A Delsarte–Yudin test of the axes through the 2-element subsets of 12 objects as a ground state of 1/r³ on ℝP¹⁰

N = 66 undirected axes in ℝ¹¹ act as classical particles. Two at an angle θ have the distance r = sin θ. The energy E sums 1/r³ over all 2145 pairs, and E₀ is its minimum. The candidate is the axes through the vectors in ℝ¹² with 2 entries 10 and 10 entries −2, normalized, in the hyperplane of zero sum.

Bounds are rounded outwards (lower ones down, upper ones up). Unlike other decimals, differences from a bound (also as percentages) use its printed value.

Each has squared length 240. Moving j of the positive entries, in C(2, j) C(10, j) ways, lowers the dot product by 144j, so the inner product of the unit vectors is 1 − (3/5)j. For axes these inner products are squared.

With t = cos²θ, a pair has f(t) = 1/(1 − t)^(3/2). The zonal polynomials of ℝP¹⁰ are P₁ = (11t − 1)/10, P₂ = (65t² − 26t + 1)/40, P₃ = (323t³ − 255t² + 45t − 1)/112, … Decimals are calculated from unrounded values, and then rounded.
t | partners n | f | P₁ | P₂ | P₃
1/25 | 45 | 1.0631466 | −7/125 | 1/625 | 403/109375
4/25 | 20 | 1.298916 | 19/250 | −187/5000 | 2221/250000
So E/N = ½ Σ n f = 36.90996. The candidate's structure factors S_k = 1 + Σ n P_k are S₁ = 0, S₂ = 81/250, S₃ = 23511/17500, so it's a 1-design. Any configuration's S_k are sums of squares, and for h = Σ c_k P_k,
2E/N = 66c₀ − h(1) + Σ n (f − h) + Σ_(k≥1) c_k S_k.
A bound needs h ≤ f and c₁, c₂, … ≥ 0.

Interpolating f at its own 1/25, 1/25, 4/25, 4/25 gives Newton coefficients 1.0631466, 1.6611665, 2.5298221, 3.5534052, and h = 1.197137 + 2.5525666 P₁ + 2.7583537 P₂ + 1.2321405 P₃. It proves E₀/N ≥ 35.635, and misses the candidate by (c₂S₂ + c₃S₃)/2 ≈ 1.27.

With S₁ = 0 the 65 partners have the mean t = 1/13, so Jensen's inequality suggests a tangent there. At t = 1/13, f = 1.1275691 and f′ = 1.8322998, so the tangent is h = 1.1531957 + 1.6657271 P₁. The slack f − h = (t − 1/13)² f⁽²⁾(ξ)/2 is nonnegative, like every derivative of f. Hence E₀/N ≥ (66c₀ − h(1))/2 ≈ (66 × 1.1531957 − 2.818923)/2, and
36.645 ≤ E₀/N ≤ 36.910.

These bounds differ by 0.265, which is 11% of the 2.35 saved over random positions. Of the slack, 27.5% comes from t = 1/25 and 72.5% from t = 4/25. The candidate is not a ground state: numerical descent reaches a verified E/N ≤ 36.737, which is below the candidate's E/N by 0.173, or 65% of the gap. So 36.645 ≤ E₀/N ≤ 36.737.